Testing nine moments of four fermion modes

The c are fermion operators, and n = c†c. Does any state have these means?
  (a) ⟨n₁⟩ = 0.5, ⟨n₃⟩ = 0.25, ⟨n₄⟩ = 0.35, ⟨n₁n₂⟩ = 0.35, ⟨n₁n₄⟩ = 0.05, ⟨n₂n₃⟩ = 0.1, ⟨c†₁c₃⟩ = −0.25, ⟨n₂c†₁c₃⟩ = −0.1, ⟨c†₁c†₃c₄c₂⟩ = −0.1
  (b) ⟨n₁⟩ = 0.7, ⟨n₃⟩ = 0.3, ⟨n₄⟩ = 1, ⟨n₁n₂⟩ = 0.15, ⟨n₁n₄⟩ = 0.2, ⟨n₂n₃⟩ = 0.2, ⟨c†₁c₃⟩ = 0, ⟨n₂c†₁c₃⟩ = −0.2, ⟨c†₁c†₃c₄c₂⟩ = 0.25
  (c) ⟨n₁⟩ = 0.8, ⟨n₃⟩ = 0.84, ⟨n₄⟩ = 0.32, ⟨n₁n₂⟩ = 0, ⟨n₁n₄⟩ = 0.16, ⟨n₂n₃⟩ = 0.04, ⟨c†₁c₃⟩ = −0.16, ⟨n₂c†₁c₃⟩ = 0, ⟨c†₁c†₃c₄c₂⟩ = 0
  (d) ⟨n₁⟩ = 0.4, ⟨n₃⟩ = 0.2, ⟨n₄⟩ = 0.9, ⟨n₁n₂⟩ = 0.3, ⟨n₁n₄⟩ = 0, ⟨n₂n₃⟩ = 0.1, ⟨c†₁c₃⟩ = 0.4, ⟨n₂c†₁c₃⟩ = 0.5, ⟨c†₁c†₃c₄c₂⟩ = −0.2

(a) For A = x₁·c†₁c₄ + x₂·c†₂c₁ + x₃·c†₂c₃ with real x, every state has ⟨A†A⟩ = xᵀMx ≥ 0 (the G condition). Here Mᵢⱼ is the real part of ⟨Oᵢ†Oⱼ⟩, for the operators O in A. The given means are real, so the adjoint of each operator has the same mean:
  M₁₁ = ⟨n₄⟩ − ⟨n₁n₄⟩; M₁₂ = 0; M₁₃ = −⟨c†₁c†₃c₄c₂⟩
  M₂₂ = ⟨n₁⟩ − ⟨n₁n₂⟩; M₂₃ = ⟨c†₁c₃⟩ − ⟨n₂c†₁c₃⟩
  M₃₃ = ⟨n₃⟩ − ⟨n₂n₃⟩
With the given numbers, M = [[0.3, 0, 0.1], [0, 0.15, −0.15], [0.1, −0.15, 0.15]]. No principal 2 × 2 minor is negative. Completing squares,
  20xᵀMx = 3(x₂ − x₃)² + (2/3)(3x₁ + x₃)² − (2/3)x₃².

The squared forms are independent, so a negative coefficient makes xᵀMx negative for some x, and no state has these means. For example, A = c†₁c₄ − 2c†₂c₁ − 2c†₂c₃ demands 4⟨n₁⟩ + 4⟨n₃⟩ + ⟨n₄⟩ + 8⟨c†₁c₃⟩ − 4⟨n₁n₂⟩ − ⟨n₁n₄⟩ − 4⟨n₂n₃⟩ − 8⟨n₂c†₁c₃⟩ + 4⟨c†₁c†₃c₄c₂⟩ ≥ 0, but 4·0.5 + 4·0.25 + 0.35 + 8·(−0.25) − 4·0.35 − 0.05 − 4·0.1 − 8·(−0.1) + 4·(−0.1) = −0.1.

(b) With the given numbers, M = [[0.8, 0, −0.25], [0, 0.55, 0.2], [−0.25, 0.2, 0.1]]. Completing squares,
  20xᵀMx = (1/11)(11x₂ + 4x₃)² + (1/66)(−55x₁ + 6x₃)² − (179/6)x₁².

No state has these means: A = c†₁c₄ − c†₂c₁ + 2c†₂c₃ demands ⟨n₁⟩ + 4⟨n₃⟩ + ⟨n₄⟩ − 4⟨c†₁c₃⟩ − ⟨n₁n₂⟩ − ⟨n₁n₄⟩ − 4⟨n₂n₃⟩ + 4⟨n₂c†₁c₃⟩ − 4⟨c†₁c†₃c₄c₂⟩ ≥ 0, but 0.7 + 4·0.3 + 1 − 0.15 − 0.2 − 4·0.2 + 4·(−0.2) − 4·0.25 = −0.05.

(c) With the given numbers, M = [[0.16, 0, 0], [0, 0.8, −0.16], [0, −0.16, 0.8]]. Completing squares,
  25xᵀMx = 4x₁² + (4/5)(5x₂ − x₃)² + (96/5)x₃².

No square has a negative coefficient, which proves nothing by itself. But the means are those of 4|1010⟩ + 2|1001⟩ + |0110⟩ − 2|0011⟩ (created in the order of the modes), of squared norm 25.

(d) With the given numbers, M = [[0.9, 0, 0.2], [0, 0.1, −0.1], [0.2, −0.1, 0.1]]. Completing squares,
  10xᵀMx = (x₂ − x₃)² + (1/9)(9x₁ + 2x₃)² − (4/9)x₃².

No state has these means: A = c†₁c₄ − 2c†₂c₁ − 3c†₂c₃ demands 4⟨n₁⟩ + 9⟨n₃⟩ + ⟨n₄⟩ + 12⟨c†₁c₃⟩ − 4⟨n₁n₂⟩ − ⟨n₁n₄⟩ − 9⟨n₂n₃⟩ − 12⟨n₂c†₁c₃⟩ + 6⟨c†₁c†₃c₄c₂⟩ ≥ 0, but 4·0.4 + 9·0.2 + 0.9 + 12·0.4 − 4·0.3 − 9·0.1 − 12·0.5 + 6·(−0.2) = −0.2.